Relaxation rate of a facilitated spin chain

In equilibrium the sites of an infinite chain independently hold 0 or 1, with probabilities 1/5 and 4/5. Site i is redrawn at rate 1 if at least one of the sets {i − 1, i + 3}, {i + 2, i + 3} and {i − 1, i + 1, i + 2} holds only 1's, and is frozen otherwise. Bound the generator's gap Δ.

All bounds are rounded outwards (lower ones down, upper ones up). The percentage width comes from the printed bounds.

Minus the generator is H = Σhᵢ, where hᵢ = g(1 − average over site i), and the rate g depends on the context, which is written with a dot for that site. A site with 111 on its right is always mobile, so that string can spread to free any site, and only constants are invariant.

On 2 free sites (in parentheses) between fixed ones, the nonzero blocks of H are
0(00,01)011 (and 7 more with this spectrum): [[4,−4], [−1,1]]/5, eigenvalues 0, 1
0(00,01,10,11)110 (and 1 more with this spectrum): [[4,0,−4,0], [0,4,0,−4], [−1,0,5,−4], [0,−1,−1,2]]/5, characteristic polynomial x(x − 1)(5x² − 10x + 4), eigenvalues 0, (5 − √5)/5, 1, (5 + √5)/5
0(00,01,10,11)111 (and 2 more with this spectrum): [[8,−4,−4,0], [−1,5,0,−4], [−1,0,5,−4], [0,−1,−1,2]]/5, eigenvalues 0, 1 (×2), 2
1(01,10,11)101: [[4,0,−4], [0,4,−4], [−1,−1,2]]/5, eigenvalues 0, 4/5, 6/5

On 3 free sites, the slowest blocks of H are
0(000,001,010,011,100,101,110,111)110: [[4,0,−4,0,0,0,0,0], [0,8,0,−4,0,−4,0,0], [−1,0,5,−4,0,0,0,0], [0,−1,−1,6,0,0,0,−4], [0,0,0,0,4,0,−4,0], [0,−1,0,0,0,5,0,−4], [0,0,0,0,−1,0,5,−4], [0,0,0,−1,0,−1,−1,3]]/5, characteristic polynomial x(x − 1)²(5x² − 10x + 4)(25x³ − 100x² + 115x − 32), eigenvalues 0, 0.409, (5 − √5)/5, 1 (×2), (5 + √5)/5, …
0(001,010,011,101,110,111)101: [[4,0,0,−4,0,0], [0,4,−4,0,0,0], [0,−1,5,0,0,−4], [−1,0,0,5,0,−4], [0,0,0,0,4,−4], [0,0,−1,−1,−1,3]]/5, characteristic polynomial x(5x − 3)(x − 1)(5x − 8)(25x² − 45x + 16), eigenvalues 0, (9 − √17)/10, 3/5, 1, (9 + √17)/10, …
1(001,010,011,101,110,111)101 (and 1 more with this spectrum): [[4,0,0,−4,0,0], [0,8,−4,0,−4,0], [0,−1,5,0,0,−4], [−1,0,0,5,0,−4], [0,−1,0,0,5,−4], [0,0,−1,−1,−1,3]]/5, characteristic polynomial x(x − 1)²(125x³ − 500x² + 595x − 192), eigenvalues 0, 0.521, 1 (×2), 1.46, 2.02

Upper bounds. A test function Σₓe^(ikx)uₓ gives Δ ≤ f/S, its Dirichlet form over its variance, per site. Below, [w] is 1 where the string w occurs and 0 elsewhere. For u = [010010] at k = 0, f sums probability × rate × |change|² over one direction of each move that contributes: 0100(1→0)011 256/390625 × 1/5 × 1; 01001(1→0)001 256/1953125 × 1/5 × 1; 01001(1→0)011 1024/1953125 × 1/5 × 1; 01001(1→0)101 1024/1953125 × 1/5 × 1; 01001(1→0)11 1024/390625 × 1/5 × 1. S is the Fourier sum of the covariances at all distances, and both come from unrounded values. The best few distinct bounds from each length of string, with k the best multiple of π/2 or π/3 for each u:
u | mean | covariance at distance 0, 1, … | k | S | f | Δ ≤
[0] | 1/5 | 4/25 | 0 | 4/25 | 2176/15625 | 544/625
[01] | 4/25 | 84/625, −16/625 | π | 116/625 | 2624/15625 | 656/725
[11] | 16/25 | 144/625, 64/625 | 0 | 272/625 | 1344/3125 | 84/85
[101] | 16/125 | 0.112, −256/15625, 64/15625 | π | 2384/15625 | 11072/78125 | 692/745
[110] | 16/125 | 0.112, −256/15625, −256/15625 | π/2 | 2256/15625 | 12352/78125 | 772/705
[0010] | 4/625 | 0.00636, −16/390625, −16/390625, 64/390625 | 2π/3 | 2644/390625 | 2176/390625 | 544/661
[00000] | 1/3125 | 0.000320, 0.0000639, 0.0000127, 2.46×10⁻⁶, … | 0 | 0.0004788 | 0.0003932 | 0.822
[010010] | 16/15625 | 0.00102, −1.05×10⁻⁶, −1.05×10⁻⁶, 0.0000317, … | 0 | 265744/244140625 | 8704/9765625 | 800/977
Optimizing u on 2, 3, 7, 9 sites (2, 4, 64, 256 parameters, 0.4 s) gives Δ ≤ 0.832, 0.809, 0.385, 0.353 at k = 0.

Lower bounds. Let εₘ be the least nonzero level of m consecutive terms with the worst fixed boundary. Terms more than 3 apart commute, so their products are ≥ 0, and ‖h‖ ≤ 1. Squaring the block and adding its translates, as Knabe did, then gives Δ ≥ (mεₘ − 3²)/(m − 3), which no length below makes positive. More flexibly, a semidefinite program makes Σᵢⱼhᵢhⱼ/(m − |i − j|) − γΣhᵢ/m + Y⊗1 − 1⊗Y ≥ 0 on the block, where Y acts on the excited states of m − 1 terms, within each class of strings that they connect. Over all translates Y cancels and only distant products are missing, so H² ≥ γH and Δ ≥ γ.
m | largest matrix | εₘ ≥ | that boundary | unknowns in Y | γ | seconds
4 | 16 | 0.3482 | 0…011 | 196 | 0.0157 | 0.2
5 | 32 | 0.2980 | 0…011 | 928 | 0.248 | 1
6 | 64 | 0.2929 | 0…001 | 3907 | 0.272 | 17
7 | 128 | 0.2929 | 0…010 | – | not run | 0.1
8 | 256 | 0.2761 | 0…011 | – | not run | 0.5

What mattered at m = 5. Each version of that inequality is limited by a worst block state (uncertified), whose products at distance 0, 1, … add up to about the best γ, in units of its energy. With Y = 0 it has 48, ≈0, 13, 39, ≈0% of its energy on successive terms, whereas Y forces equal shares.
version | % of its energy in the leading contexts | products by distance | γ
Y = 0 | 0·111: 39, 1·110: 39, 0·011: 11, 1·111: 6, the rest: 5 | 1.000, −0.065, −0.280, −0.967, ≈0 | none
no products beyond distance 3 | 0·011: 46, 1·001: 31, 1·110: 22, the rest: 1 | 1.0000, −0.2487, −0.0697, −0.6172 | 0.0643
full | 1·111: 23, 0·011: 19, 1·110: 19, 0·111: 17, the rest: 22 | 1.000, −0.017, −0.349, −0.405, 0.020 | 0.248

So 0.272 ≤ Δ ≤ 0.353, a width of 23% of the upper bound.